Closed-walk bounds for the Γ-matrix Kitaev model on the ruby lattice with the short diagonals of its hexagons, K = (1, 1, 1)

Eight-level systems, each with seven anticommuting Hermitian matrices Γ that square to 1, sit on the infinite ruby lattice with the short diagonals of its hexagons. Its 2D cell has six sites (A1 to A6), and A2(1,0) is A2 shifted by (1,0) cells. Each cell's 18 bonds form three symmetry classes:
class 1, K₁ = 1: A1–A2(1,0), A1–A4(1,−1), A2–A4(0,−1), A3–A5(0,−1), A3–A6(1,−1), A5–A6(1,0) (making triangles)
class 2, K₂ = 1: A1–A3, A1–A5, A2–A3, A2–A6, A4–A5, A4–A6 (making hexagons)
class 3, K₃ = 1: A1–A2, A1–A4, A2–A4, A3–A5, A3–A6, A5–A6 (short diagonals, making triangles)
A site uses a different Γ for each of its bonds in H = Σ K ΓᵢΓⱼ. Bound the ground-state energy per site, e, without assuming a flux sector.

Bounds are rounded outwards (lower ones down, upper ones up). Gaps come from the printed bounds.

Kitaev's mapping turns H into free Majorana fermions with conserved bond signs uᵢⱼ = −uⱼᵢ = ±1. For the best signs, e = −⟨|ε|⟩/2, averaged over the eigenvalues ε of Mᵢⱼ = iKuᵢⱼ. Row sums show |ε| ≤ 6. The moments μₙ = ⟨εⁿ⟩ count closed walks, and odd loops cancel against their reverses. Let w₁, w₂, w₃, w₄ be the mean product of iu around these loops, from −1 (π flux) to 1:
w₁: A1–A3–A2–A4, six squares a cell
w₂: A1–A3–A5–A4, six squares a cell
w₃: A1–A5–A6(1,0)–A2(1,0), three squares a cell
w₄: A1–A3–A6–A4, three squares a cell
With ΣK² = 6 at A1,
  μ₂ = 6
  μ₄ = 66 + 8w₁ + 8w₂ + 4w₃ + 4w₄
  μ₆ = 866 + 228w₁ + 228w₂ + 120w₃ + 120w₄ + 186v
where −1 ≤ v ≤ 1 averages the 93 further loops a cell that 6 steps can trace.

Cauchy–Schwarz gives e ≥ −√μ₂/2 ≥ −1.2248. An even polynomial that touches t = |ε| from above at 2 and 3 uses more:
  1116 + 583t² − 32t⁴ + t⁶ − 1500t = (t − 2)²(t − 3)²(31 + 10t + t²) ≥ 0.
Averaging gives 1500⟨|ε|⟩ ≤ 3368 − 28w₁ − 28w₂ − 8w₃ − 8w₄ + 186v, which is at most 3626, at w₁ = −1, w₂ = −1, w₃ = −1, w₄ = −1 and v = 1. So e ≥ −1813/1500 > −1.2087.

For a trial sector, take u = 1 along each bond as listed, but −1 on A3–A5(0,−1), A1–A5, A4–A5, A1–A2, A2–A4, A5(0,1)–A6(1,1), A1(0,1)–A3(0,1) and A4(0,1)–A6(0,1), repeated by (1,0) and (1,−2). Then w₁ = −1, w₂ = −1, w₃ = −1 and w₄ = 1, and this sector has μ₄ = 50 and μ₆ = 488. Hölder's inequality gives e ≤ −√(μ₂³/μ₄)/2 ≤ −1.0392, and polynomials under |ε| of degree 8 and 60 give −1.1430 and −1.1608. An uncertified band sum is −1.1609.

Any even polynomial above |ε| on [0, 6] bounds e from below once every loop is given its worst flux. A linear program picks one of each degree, and Sturm's theorem checks it. The last two columns describe the uncertified optimum, and like the gap they use the loop relations.
degree | loop types | e ≥ | with loop relations | relative gap to −1.1608 | touches at t | w₁, w₂, w₃, w₄
2 | 0 | −1.2248 | −1.2248 | 5.5% | 2.4 | –
4 | 4 | −1.2161 | −1.2041 | 3.7% | 2.4, 6.0 | −1, −1, −1, 1
6 | 18 | −1.2061 | −1.1691 | 0.72% | 1.8, 3.3 | −1, −1, −1, 1
8 | 119 | −1.2061 | −1.1643 | 0.30% | 1.7, 3.2, 6.0 | −1, −1, −1, 1
Loops of types 1 and 2 merge into one of type 4, whose sign is their product. That relation requires −w₁ − w₂ − w₄ ≤ 1. Without the relations, the optimum at degree 4 has w₁ = −1, w₂ = −1 and w₄ = −1, which makes the left side 3.

The best lower bound is the table's entry for degree 8 with loop relations, from a separate polynomial that isn't printed. So −1.1643 ≤ e ≤ −1.1608. At degree 8 with the loop relations, w₁ ≥ −0.82 would force e ≥ −1.1607, so over 91% of those squares have π flux; and w₂ ≥ −0.64 would force e ≥ −1.1607, so over 82% of those squares have π flux; and w₃ ≥ −0.7 would force e ≥ −1.1607, so over 85% of those squares have π flux. Only w₁, w₂ and w₃ were tested in this way.